A lower bound from overlapping impurity models for a C₁₂H₁₀ anion with one square and one pentagon in the Hubbard model

The neutral parent is C₁₂H₁₀, with the SMILES C=CC=C1C=CC(C2=CC=C2)=C1. Its 12 carbons, numbered in that order, have one π orbital each, and the 13 bonds are 1–2–…–11, 4–12, 7–12 and 8–11. The Hamiltonian is H = −t Σ hᵢⱼ + U Σ nᵢ↑nᵢ↓, where hᵢⱼ = Σσ (c†ᵢσ cⱼσ + h.c.) hops along a bond. Here t = 1 and U = 2, so energies are in units of t.

We bound E₀, the lowest energy of this finite lattice model with 13 π electrons, by writing H as small impurity models plus free electrons.

Bounds are rounded outwards (lower ones down, upper ones up). Gaps and their percentages come from the printed numbers.

The Hückel levels are −2.363, −1.985, −1.468, −0.870, −0.662, 0 (twice), 0.287, 1.266, 1.558, 1.971 and 2.266, so 13 free electrons leave an open shell, with three in the two orbitals at 0. The best determinant found gives −8.145 and a Lanczos vector of spin 1/2 over 731,808 determinants gives E₀ ≤ −8.748. The difference, 0.603, serves as the correlation energy.

Let P be the spin-summed density matrix of free electrons at a temperature τ. For τ = 0.5, the best of seven tried for single atoms, the chemical potential is 0.18 and the occupations, each rounded from its full value, are 1.99, 1.97, 1.93, 1.78, 1.68, 1.17 (×2), 0.89, 0.20, 0.12, 0.05 and 0.03. In P, atom i is tied to just one other orbital, its bath fᵢ ∝ Σ Pᵢⱼcⱼ over j ≠ i. Since 2n↑n↓ = (n − 1)² + (n − 1), we take from H, for each atom, the two-orbital piece (nᵢ − 1)² − vΣσ(c†ᵢσfᵢσ + h.c.) + a(nᵢ − 1) + b(Σσ f†ᵢσfᵢσ − 1), with fᵢ normalized. What remains has no interaction, and the lowest energies of all the parts add up to a lower bound, although the fᵢ overlap. A piece's lowest energy is taken over all electron numbers. Below, fᵢ is row i of 100P, rounded and without its smallest entries, for the first of the equivalent atoms; v, a and b are tuned; and the slack is the piece's mean in the symmetry-averaged trial state less its bound.

atoms | fᵢ ∝ | v | a | b | energy ≥ | slack
1 | 64c₂ − 9c₄ − 5c₃ | 0.32 | −0.25 | −0.14 | −0.3140 | 0.103
2 | 64c₁ + 55c₃ − 8c₅ − 8c₁₂ − 3c₄ | 0.73 | −0.14 | −0.1 | −1.0436 | 0.056
3 | 55c₂ + 49c₄ − 7c₆ − 6c₇ − 5c₁ | 0.36 | −0.24 | −0.07 | −0.3812 | 0.141
4 | 51c₁₂ + 49c₃ + 49c₅ − 10c₆ − 9c₁ − 9c₇ − 5c₈ − 3c₂ | 0.67 | 0.01 | 0.29 | −0.9435 | 0.088
5 | 59c₆ + 49c₄ − 11c₁₂ − 10c₇ − 8c₂ − 6c₈ | 0.49 | −0.2 | 0.09 | −0.6147 | 0.078
6 | 59c₅ + 50c₇ − 11c₁₂ − 10c₄ − 7c₃ − 5c₉ − 5c₁₁ | 0.52 | −0.2 | 0.09 | −0.6685 | 0.078
7 | 52c₁₂ + 50c₆ + 46c₈ − 13c₁₀ − 10c₅ − 9c₄ − 6c₃ | 0.7 | −0.1 | 0.23 | −1.0049 | 0.088
8 | 46c₇ + 43c₉ + 43c₁₁ − 6c₅ − 6c₁₀ − 5c₄ | 0.37 | −0.25 | 0.04 | −0.4066 | 0.155
9, 11 | 50c₁₀ + 43c₈ − 8c₁₁ − 6c₁₂ − 5c₆ | 0.23 | −0.24 | 0.16 | −0.1987 | 0.113
10 | 50c₉ + 50c₁₁ − 13c₇ − 6c₈ | 0.34 | −0.19 | 0.16 | −0.3632 | 0.135
12 | 52c₇ + 51c₄ − 11c₅ − 11c₆ − 8c₂ − 6c₉ − 6c₁₁ | 0.38 | −0.27 | 0 | −0.4216 | 0.115

The 12 pieces add up to at least −6.5592. H's one-body matrix less theirs has eigenvalues e = −1.402, −0.937, −0.146, 0.160, 0.236, 0.287, 0.289, 0.291, 0.293, 0.359, 0.739 and 1.231, and the remainder is Σ e(n − 1) over those orbitals, plus (U/2)(13 − 12) = 1. With 13 electrons Σ e(n − 1) is at least −4.715, so E₀ ≥ 1 − 4.715 − 6.5592 = −10.2742. The 12 pieces' slacks add up to 1.263, which is 83% of the 1.5262 between this and the upper bound.

With P unrounded, τ sets how far the baths reach. A piece can also be a bond with its baths (orthogonalized to it and each other), any one-body terms and tuned shares of U. Each bound is found and verified in about 0.2 s for atoms and 0.9 s for bonds, and gaps are shares of the correlation energy.

τ | neighbours' share of Σ Pᵢⱼ², i ≠ j | E₀ ≥ from 12 atoms | gap | E₀ ≥ from 13 bonds | gap
0.1 | 88% | −10.411 | 276% | −9.466 | 119%
0.2 | 91% | −10.343 | 265% | −9.423 | 112%
0.3 | 93% | −10.268 | 252% | −9.386 | 106%
0.5 | 96% | −10.241 | 248% | −9.324 | 96%
0.7 | 98% | −10.327 | 262% | −9.289 | 90%
1 | 99% | −10.413 | 276% | −9.281 | 88%
2 | 99.8% | −10.496 | 290% | −9.318 | 95%

Without baths, the bounds and gaps are −12.694 (654%) for atoms, −11.521 (460%) for bonds, −10.404 (275%) for triples and −9.502 (125%) for connected sets of four. At best, −9.281 ≤ E₀ ≤ −8.748. At other U, the best of those temperatures give:

U | best determinant | E₀ ≤ | τ | E₀ ≥ from atoms | gap | τ | E₀ ≥ from bonds | gap
0.5 | −12.988 | −13.041 | 0.1 | −13.361 | 604% | 0.1 | −13.171 | 245%
1 | −11.299 | −11.499 | 0.1 | −12.230 | 366% | 0.1 | −11.802 | 152%
4 | −2.858 | −4.360 | 1 | −6.672 | 154% | 1 | −5.174 | 54%
8 | 3.766 | 2.061 | 2 | −0.853 | 171% | 2 | 0.822 | 73%